Elementary eigenfunctions of an electron and the charges 3 and −2 at E = −1/2

An electron in ℝ³ has H = −½Δ − 3/r_A + 2/r_B in atomic units, with A and B fixed R apart. In ξ = (r_A+r_B)/R and η = (r_B−r_A)/R, some eigenfunctions are an exponential times a polynomial. At which distances does that happen for axial angular momentum 0 and energy −1/2? Which levels are these, and what bounds follow at other R?

Bounds are rounded outwards (lower ones down, upper ones up). Slacks come from the printed bounds.

Put p = (1/2)R and ψ = f(ξ)g(η). Then 2r_Ar_B(H + 1/2) acts on fg as X + Y, where
X = −(ξ²−1)∂² − 2ξ∂ + p²(ξ²−1) − 2pξ and Y = −(1−η²)∂² + 2η∂ + p²(1−η²) − 10pη,
the last coefficients being R times the charges' sum 1 and difference 5. A solution needs Xf = αf and Yg = −αg. With s = ξ − 1, X acts as follows on the powers of s that multiply e^(−ps):
1 → 0.
So it keeps polynomials of degree 0. In w = −η − 1, −Y has the same form, and keeps those of degree 4:
1 → −8p − 8pw,
w → −2 + (−4p − 2)w − 6pw²,
w² → −8w − 6w² − 4pw³,
w³ → −18w² + (4p − 12)w³ − 2pw⁴,
w⁴ → −32w³ + (8p − 20)w⁴.

The constant forces α = 0. The leading minors of minus the 5×5 tridiagonal matrix are
8p,
32p²,
−192p²,
−1536p³ − 2304p²,
12288p⁴ − 46080p².
The last vanishes, for p ≠ 0, exactly when 4p² − 15 = 0. That has one positive root. The zeros of f on ξ > 1 and of g on |η| < 1 then say which level it is, by Sturm's theorem, and it is named after its united-atom limit.

p ≈ 1.936, R₀ in [3.8729, 3.873], α = 0: f ≈ e^(−pξ) has no node and g ≈ (η+3.06)(η+1.80)(η+1.15)(η−0.85)e^(pη) has one node, so this is 2pσ.

By the virial theorem the product RE falls along a level as R grows. So (−1/2)R₀/R is a lower bound at every R < R₀, and an upper bound at every R > R₀. Here it is beside enclosures from long Laguerre and Legendre series with proved tails, the slack being its distance from their nearer end:
level | R | bound | enclosure | slack/(−E)
2pσ | 3.5 | E ≥ −0.5533 | [−0.4343, −0.4342] | 27%
2pσ | 4 | E ≤ −0.4841 | [−0.5204, −0.5203] | 7.0%